Weighted clusters for the mixed-field Ising antiferromagnet on the ruby lattice with centred hexagons, J = (1, 1, 1), g = 2.5, h = 2

Spins 1/2 with Pauli matrices X, Y, Z sit on the infinite ruby lattice with centred hexagons. Its 2D cell has seven sites (A, B1 to B6), and B5(0,1) is B5 shifted by (0,1) cells. Each cell's 18 bonds form three symmetry classes:
class 1, J₁ = 1: B1–B2, B1–B3, B2–B3, B4–B5, B4–B6, B5–B6 (making triangles)
class 2, J₂ = 1: B1–B4, B1–B5(0,1), B2–B4(1,0), B2–B6(0,1), B3–B5(1,0), B3–B6 (making hexagons)
class 3, J₃ = 1: A–B1, A–B2(−1,0), A–B3(−1,1), A–B4, A–B5(0,1), A–B6(−1,1) (spokes, making six-arm stars)
H = Σ J ZᵢZⱼ − h Σ Xᵢ − g Σ Zᵢ counts each bond once, with g = 2.5 and h = 2. Bound the ground-state energy per site, e.

Bounds are rounded outwards (lower ones down, upper ones up). Unless stated otherwise, gaps and percentages come from the printed numbers.

Let z₁, z₂, z₃ be the means of ⟨ZZ⟩ over each class, x(A), x(B) those of ⟨X⟩ over each letter's sites and m(A), m(B) those of ⟨Z⟩ over each letter's sites. Then e = (6/7)z₁ + (6/7)z₂ + (6/7)z₃ − (2/7)x(A) − (12/7)x(B) − (5/14)m(A) − (15/7)m(B). A site's X term anticommutes with its half of its bonds plus its Z term, of norm 5.5 at an A site and 5 at a B site. Their squares add, so e ≥ −(1/7)√(2² + 5.5²) − (6/7)√(2² + 5²) ≥ −5.4520.

Any state bounds e from above. These repeat a unit along the given cell vectors, perhaps with commuting or disjoint gates on top, so that interval arithmetic can evaluate them on the infinite lattice.
optimized unit | repeated by | e ≤
21 unentangled spins | (1,1) (1,−2) | −2.4791
21 spins with 54 commuting gates exp(−iθSᶻSᶻ), one a bond, in local axes | (1,1) (1,−2) | −2.6057
one 14-site cluster | (1,0) (1,−2) | −2.5783
one 14-site cluster joined by two 4-site and two 3-site gates | (1,0) (1,−2) | −2.6262

For Anderson's cluster bound, spread one cell's total couplings, 6 for z₁, 6 for z₂, 6 for z₃, −2 for x(A), −12 for x(B), −2.5 for m(A) and −15 for m(B), over the matching terms in a cluster, to make an operator W. Averaged over its symmetry copies, ⟨W⟩ = 7e in the ground state, so e ≥ λ/7 for its lowest eigenvalue λ. The weights can be tuned, and other terms added with weights that cancel over equivalent places, since neither changes that average. These are five of 35 clusters tried with tuned weights, each the best trade-off of bound and simplicity in its size range, except IV, picked as a weaker contrast:
I, A with four of its six neighbours and two further sites: A, B1, B4, B5(0,1), B6(−1,1), B2, B3
II, a triangle with six of its eight neighbours: A, B1, B4, B2(−1,0), B5(0,1), B3, B6, B2, B5
III, a triangle with its eight neighbours: A, B1, B4, B2(−1,0), B5(0,1), B3(−1,1), B6(−1,1), B3, B6, B2, B5
IV, a class-2 bond with its seven neighbours and two further sites: B1, B4, A, B3, B6, B2, B5, B2(−1,0), B5(0,1), A(1,0), A(0,−1)
V, a class-1 triangle with its nine neighbours: B1, B2, B3, A, A(1,0), A(1,−1), B4, B6, B4(1,0), B5(1,0), B5(0,1), B6(0,1)

The table has certified lower bounds on e, with the number of free weights in brackets. The gap is from a row's best bound to the best trial state's energy, relative to that energy's magnitude, 2.6262.
cluster | sites | bonds by class | equal weights | tuned weights | added pair terms | added three-site terms | gap | seconds
I | 7 | 3+2+4 | −3.3209 | −2.7055 (9) | −2.6743 (29) | −2.6729 (59) | 1.8% | 1
II | 9 | 6+4+4 | −2.8682 | −2.6784 (11) | −2.6642 (53) | not run | 1.4% | 2
III | 11 | 6+7+6 | −2.7649 | −2.6653 (16) | −2.6496 (99) | not run | 0.89% | 16
IV | 11 | 6+4+6 | −2.8890 | −2.6779 (14) | −2.6604 (81) | not run | 1.3% | 15
V | 12 | 6+6+9 | −2.7565 | −2.6771 (4) | −2.6652 (18) | not run | 1.5% | 11
On III, tuned weights close 72% of the gap from −2.7649 and added pair terms 11%. The 11 sites of III beat the 12 of V by 0.0156.

Number the sites of II from 1 to 9. Each row's terms share its weight evenly.
for | terms | equal weight | mean in a ground state of that W | tuned weight
z₁ | 2–6, 3–7 | 2 | −0.408 | 2.6
z₁ | 2–8, 3–9 | 2 | −0.141 | 2.4
z₁ | 6–8, 7–9 | 2 | 0.110 | 1
z₂ | 2–3 | 1.5 | −0.485 | 3
z₂ | 2–5, 3–4 | 3 | −0.345 | 2.8
z₂ | 6–7 | 1.5 | −0.336 | 0.2
z₃ | 1–2, 1–3 | 3 | −0.126 | 4.4
z₃ | 1–4, 1–5 | 3 | 0.034 | 1.6
x(A) | 1 | −2 | 0.836 | −2
x(B) | 2, 3 | −3 | 0.739 | −9.8
x(B) | 4, 5 | −3 | 0.759 | −0.9
x(B) | 6, 7 | −3 | 0.794 | −1
x(B) | 8, 9 | −3 | 0.691 | −0.3
m(A) | 1 | −2.5 | 0.389 | −2.5
m(B) | 2, 3 | −3.75 | −0.072 | −9.9
m(B) | 4, 5 | −3.75 | 0.479 | −1.8
m(B) | 6, 7 | −3.75 | 0.247 | −1.9
m(B) | 8, 9 | −3.75 | 0.696 | −1.4
Equal weights let m(B) be −0.072 on site 2 but 0.696 on the equivalent site 8. Tuning gives these two terms the weights −5.0 and −0.70, and both means become 0.298 in a mixture of the tuned W's lowest states. With these rounded weights, interval Cholesky factorization proves W ≥ −18.7559, so e ≥ −2.6795. The table's −2.6784 comes from a separate certificate, with the weights tuned to seven decimals.

That optimum still tells apart operators that the lattice makes equivalent. Added terms equalize the sets (a) and (b) in turn, each the best of up to four tried, using four of the 42 further free weights.
set | added terms | mean just before its turn | weight
(a) | Y₂Y₆, Y₃Y₇ | 0.151 | −0.3
(a) | Y₂Y₈, Y₃Y₉ | 0.145 | −0.33
(a) | Y₆Y₈, Y₇Y₉ | 0.298 | 0.63
(b) | Y₂Y₃ | 0.178 | 0.83
(b) | Y₂Y₅, Y₃Y₄ | 0.154 | −0.78
(b) | Y₆Y₇ | 0.125 | −0.05
The 18 earlier weights are now 2.28, 2.21, 1.51, 4.29, 1.67, 0.04, 4.75, 1.25, −2, −10.39, −0.06, −0.85, −0.7, −2.5, −10.67, −1.01, −1.72, −1.6. With this rounding, W ≥ −18.6752, so e ≥ −2.6679, a gain of 0.0116. With unrounded weights, the two steps bring 84% and 16% of the gain. The table's −2.6642 comes from a separate certificate, with all 53 free weights tuned to seven decimals.

The best lower bound is the table's entry for III with added pair terms, whose certificate isn't printed. So −2.6496 ≤ e ≤ −2.6262, which is 0.1471 to 0.1705 below the unentangled state's −2.4791. Diagonalizing 14 sites with periods (1,0) (1,−2) gives an uncertified −2.6215, which the upper bound rules out for the infinite lattice.
uncertified mean | optimum of cluster III | best trial state | difference × coefficient in e
z₁ | −0.0759 | −0.0293 | 0.0399
z₂ | −0.1112 | −0.0443 | 0.0573
z₃ | −0.0714 | −0.0661 | 0.0045
x(A) | 0.8808 | 0.9062 | −0.0073
x(B) | 0.8405 | 0.8674 | −0.0461
m(A) | 0.2157 | 0.1845 | 0.0111
m(B) | 0.3072 | 0.3241 | −0.0362
The last column adds up to 0.0232, which differs from cluster III's gap of 0.0234 owing to rounding.

Retuning cluster III, without added terms, at other values of h gives these bounds, beside some of its uncertified means:
h | e ≥ | x(A) | x(B)
0.5 | −1.7519 | 0.21 | 0.25
1 | −1.9455 | 0.55 | 0.53
1.5 | −2.2681 | 0.79 | 0.73
2.5 | −3.0962 | 0.91 | 0.88
3 | −3.5443 | 0.93 | 0.90
4 | −4.4681 | 0.95 | 0.93
Used as a trial state at another h, the original ground state has energy e + (−(1/7)x(A) − (6/7)x(B))(h − 2), which can't be below that row's bound. Since e ≤ −2.6262, h = 3 gives (1/7)x(A) + (6/7)x(B) ≤ (−3.5443 + 2.6262)/(−1) ≤ 0.919 and h = 1.5 gives (1/7)x(A) + (6/7)x(B) ≥ (−2.2681 + 2.6262)/0.5 ≥ 0.716.